Spectral gap of a quantum graph with 13 vertices and 18 wires

The wires are AD, AK, DF, FI, GJ of length 1; AB, BE, CD, CG, CI, EH, HM of length 2; BC, BJ, EG, FL, GI, HJ of length 4. The Hamiltonian is −d²/dx², with ψ continuous and outgoing slopes that add up to zero at each vertex, so λ₁ = 0. Bound the gap λ₂. How far does it fall when a wire is cut at its midpoint?

Bounds are rounded outwards (lower ones down, upper ones up). Percentages and ratios come from the printed bounds.

Cutting AK, FL or HM disconnects the graph, so rearrangement compares it only with an interval of the same length 43 (Nicaise): λ₂ ≥ π²/1849 ≥ 0.00533.

From above, take ψ linear on each wire, with A = 3, B = −1, C = 2, D = 4, E = −5, F = 6, G = −1, H = −8, I = 4, J = −3, K = 3, L = 12, M = −9.

wire | ℓ | ∫ψ′² | ∫ψ | ∫ψ²
AB | 2 | 8 | 2 | 14/3
AD | 1 | 1 | 7/2 | 37/3
AK | 1 | 0 | 3 | 9
BC | 4 | 9/4 | 2 | 4
BE | 2 | 8 | −6 | 62/3
BJ | 4 | 1 | −8 | 52/3
CD | 2 | 2 | 6 | 56/3
CG | 2 | 9/2 | 1 | 2
CI | 2 | 2 | 6 | 56/3
DF | 1 | 4 | 5 | 76/3
EG | 4 | 4 | −12 | 124/3
EH | 2 | 9/2 | −13 | 86
FI | 1 | 4 | 5 | 76/3
FL | 4 | 9 | 36 | 336
GI | 4 | 25/4 | 6 | 52/3
GJ | 1 | 4 | −2 | 13/3
HJ | 4 | 25/4 | −22 | 388/3
HM | 2 | 1/2 | −17 | 434/3
all | 43 | 285/4 | −9/2 | 917

With its mean removed, λ₂ ≤ (285/4)/(917 − (−9/2)²/43) = 645/8297 ≤ 0.07774.

On all such functions, ∫ψ′² − 0.075∫ψ² has the diagonal (2.4, 1.2, 1.5, 2.4, 1.05, 2.1, 1.725, 1.05, 1.575, 1.275, 0.975, 0.15, 0.45) and the off-diagonals −1.0125 for ℓ = 1, −0.525 for ℓ = 2 and −0.3 for ℓ = 4. Of its pivots 2.40, 1.09, 1.42, 1.69, 0.765, 1.48, 1.30, 0.632, −0.030, 32.6, 0.550, 0.086, 0.018, one is negative, so these functions' gap exceeds 0.075. The rest of a general ψ vanishes at the vertices, adds its energy without a cross term, and costs at least π²/16. By Cauchy–Schwarz, 1/λ₂ ≤ 1/0.075 + 16/π², so λ₂ ≥ 0.06686. Dividing the wires into equal elements, the same two arguments give:

length | nodes | lower | upper | width/upper | time
1 | 38 | 0.07172 | 0.07225 | 0.73% | 3 ms
1/2 | 81 | 0.07179 | 0.07193 | 0.19% | 8 ms
1/4 | 167 | 0.071810 | 0.071843 | 0.046% | 20 ms
1/8 | 339 | 0.0718144 | 0.0718227 | 0.012% | 90 ms

On a wire of length ℓ, a solution of energy k² is fixed by its end values, which allows an exact count. The number of levels below k² is Σ⌊kℓ/π⌋ plus the number of negative Gaussian pivots of the vertex matrix with diagonal Σ cot kℓ and off-diagonals −1/sin kℓ.

Here every kℓ is below π, so only the pivots count.

k | pivots, A to M | count
0.26798 | 8.97, 4.03, 5.27, 6.30, 2.84, 5.51, 4.78, 2.33, −0.208, 69.7, 2.02, 0.289, 0.00013 | 1
0.26799 | 8.97, 4.03, 5.27, 6.30, 2.84, 5.51, 4.78, 2.33, −0.208, 69.5, 2.02, 0.289, −0.00013 | 2

The count alone gives 0.0718132 ≤ λ₂ ≤ 0.0718187, and its lower bound is 13 times the first one. The elements' best lower bound is sharper, so in all 0.0718144 ≤ λ₂ ≤ 0.0718187.

A cut only removes a constraint, so it cannot raise λ₂. The same count is repeated for each wire that lies on a loop.

cut | trial ψ at its vertices | new λ₂ ≥ | new λ₂ ≤ | change of midpoint
GI | −1, 4 | 0.058480 | 0.058481 | −19%
HJ | −8, −3 | 0.053287 | 0.053288 | −26%
AB | 3, −1 | 0.051531 | 0.051532 | −28%
BE | −1, −5 | 0.049224 | 0.049225 | −31%
EG | −5, −1 | 0.063790 | 0.063791 | −11%
BC | −1, 2 | 0.065642 | 0.065644 | −8.6%
CG | 2, −1 | 0.057491 | 0.057492 | −20%
EH | −5, −8 | 0.044519 | 0.044520 | −38%
BJ | −1, −3 | 0.069230 | 0.069231 | −3.6%
CD | 2, 4 | 0.068019 | 0.068020 | −5.3%
CI | 2, 4 | 0.066971 | 0.066972 | −6.7%
DF | 4, 6 | 0.054307 | 0.054308 | −24%
FI | 6, 4 | 0.057673 | 0.057674 | −20%
GJ | −1, −3 | 0.050915 | 0.050916 | −29%
AD | 3, 4 | 0.054650 | 0.054651 | −24%

Among these, the largest fall is 38%, for EH.